A donor in a parabolic dot

The confinement has ω_x = 0.1, ω_y = 0.25 and ω_z = 1. In effective atomic units and without spin, H = ½p² + 0.005x² + 0.03125y² + ½z² − 1/r. Enclose E, the lowest level with even parity under x → −x, even parity under y → −y and odd parity under z → −z, in the 3D continuum.

Bounds, including intermediate ones, are rounded outwards (lower ones down, upper ones up). Gaps and percentages come from the printed numbers.

Expanded, H = H₀ − 1/r with H₀ = ½p² + 0.005x² + 0.03125y² + ½z². Its normal modes have Ω = 0.1 along x; Ω = 0.25 along y; Ω = 1 along z, with one quantum of 1 for the odd parity. So its spectrum in the sector starts at E₀ = 1.675.

Dropping the harmonic terms leaves the Coulomb level n = 2, so E ≥ −1/8. Giving 0.17p² to the attraction puts its level n = 2 at −0.125/0.34. Then H₀ − 0.17p² starts at 1.675·√0.66 ≥ 1.3607. Together, E ≥ 0.9930. From above, the trial function r e^(−λr) with nℓ, abs(m) = 2p, 0 has ⟨H⟩ = 0.5λ² − 0.5λ + 2.304375/λ², and λ = 1.6 gives E ≤ 1.3802.

To prove E ≥ ε, show that H − ε has no negative eigenvalue. For a share t of the kinetic energy, write H − ε = [t(p² + λ²)/2 − 1/r] + W. The bracket is diagonal in the Sturmians, which are Coulomb functions with the common exponent λ and ⟨1/r⟩ = 1. Its entries are tλn − 1, with n = radial nodes + ℓ + 1, so only the first few are negative. If W ≥ 0, then W ≥ WP(PWP)⁻¹PW for any projector P (Aronszajn), and with P on a few Sturmians that leaves a finite matrix. For one function φ, with w = ⟨s, Wφ⟩ on each Sturmian s, the determinant changes sign, so that one negative eigenvalue is lifted, if ⟨φ, Wφ⟩ + Σw²/(tλn − 1) < 0. Sturmians left out of a table have w = 0.

Take t = 0.241, λ = 1.8 and ε = 1.062. Then H₀ − 0.1205p² starts at 1.675·√0.759 ≥ 1.4592. That is at least ε + tλ²/2 = 1.45242, so W ≥ 0. For the single Sturmian φ with nℓ, abs(m) = 2p, 0,
  Wφ = [2.7324/r − 2.682 + 0.005x² + 0.03125y² + ½z²]φ.
The table has each operator's element between s and φ at λ = 1. By scaling, w is their sum with the weights −2.682/1.8 = −1.49, 0.005/1.8³ ≈ 8.5734e-4, 0.03125/1.8³ ≈ 0.0053584 and 0.5/1.8³ ≈ 0.085734, plus 2.7324 for s = φ.
s (nℓ, abs(m)) | overlap | x² | y² | z² | w | tλn − 1 | w²/(tλn − 1)
2p, 0 | 2 | 3 | 3 | 9 | 0.5427 | −0.1324 | −2.224
3p, 0 | −1 | −9/2 | −9/2 | −27/2 | 0.3046 | 0.3014 | 0.3078
4p, 0 | 0 | 9√10/10 | 9√10/10 | 27√10/10 | 0.7497 | 0.7352 | 0.7645
4f, 2 | 0 | 2√6 | −2√6 | 0 | −0.02205 | 0.7352 | 6.6e-4
4f, 0 | 0 | −6√10/5 | −6√10/5 | 12√10/5 | 0.6271 | 0.7352 | 0.5349
5p, 0 | 0 | −3√5/10 | −3√5/10 | −9√5/10 | −0.1767 | 1.169 | 0.02671
5f, 2 | 0 | −√3 | √3 | 0 | 0.007796 | 1.169 | 5.2e-5
5f, 0 | 0 | 3√5/5 | 3√5/5 | −6√5/5 | −0.2217 | 1.169 | 0.04205
The last column and ⟨φ, Wφ⟩ = 0.5427 add up to −0.0046 < 0. That lifts the bracket's only negative entry, so E ≥ 1.062.

Now P takes all Sturmians with n ≤ N. The upper bound is Rayleigh–Ritz's in the same shells, with its own λ, and both are checked in interval arithmetic.
N | functions | λ | t | lower | upper | gap/binding | seconds, given λ
2 | 1 | 1.8 | 0.241 | 1.062 | 1.39 | 0.59 | 0.01
3 | 2 | 2.5 | 0.15 | 1.075 | 1.29 | 0.38 | 0.01
4 | 5 | 2 | 0.2 | 1.098 | 1.161 | 0.11 | 0.01
6 | 14 | 2 | 0.196 | 1.1085 | 1.1238 | 0.027 | 0.02
8 | 30 | 2.5 | 0.1404 | 1.1142 | 1.1175 | 0.0059 | 0.03
11 | 70 | 3 | 0.1044 | 1.11534 | 1.11576 | 7.5e-4 | 0.06
15 | 168 | 2.5 | 0.14 | 1.115496 | 1.115518 | 3.9e-5 | 0.2
21 | 440 | 3 | 0.1043 | 1.11550710 | 1.11550767 | 1.0e-6 | 2
The binding energy obeys 0.55949233 ≤ E₀ − E ≤ 0.55949290, and relative gaps use its lower end. The earlier lower bounds fall short of the best upper one by 222% (free atom), 22% (shared kinetic energy) and 9.6% (one-function projection).

Keeping only the lowest angular momenta, at N = 15 and the same λ, with t searched afresh:
max ℓ | its weight in ψ at N = 21 (uncertified) | lower | upper
1 | 0.8689 | 1.087 | 1.26
3 | 0.1139 | 1.1097 | 1.142
5 | 0.0147 | 1.1142 | 1.1209
7 | 0.0020 | 1.11518 | 1.1167
9 | 3.0e-4 | 1.115428 | 1.11574

The best Ritz function's moments (uncertified), with the first trial's in brackets, are ⟨1/r⟩ ≈ 0.650 (0.800), ⟨x²⟩ ≈ 1.42 (0.586), ⟨y²⟩ ≈ 1.12 (0.586) and ⟨z²⟩ ≈ 1.36 (1.76).

Other levels, bounded the same way:
sector | level | lower | upper | level − E ≥ | ≤
even in x, even in y, even in z | 1 | −0.22128 | −0.22126 | −1.33679 | −1.33676
odd in x, even in y, even in z | 1 | 0.40588 | 0.40591 | −0.70963 | −0.70959
odd in x, even in y, odd in z | 1 | 1.45065 | 1.45075 | 0.33514 | 0.33525

Varying a factor on the confining frequencies:
factor | E₀ | binding at least | at most
0.3 | 0.5025 | 0.34492 | 0.34494
0.7 | 1.1725 | 0.48256 | 0.48257
1 | 1.675 | 0.55949 | 0.55950
1.4 | 2.345 | 0.64523 | 0.64525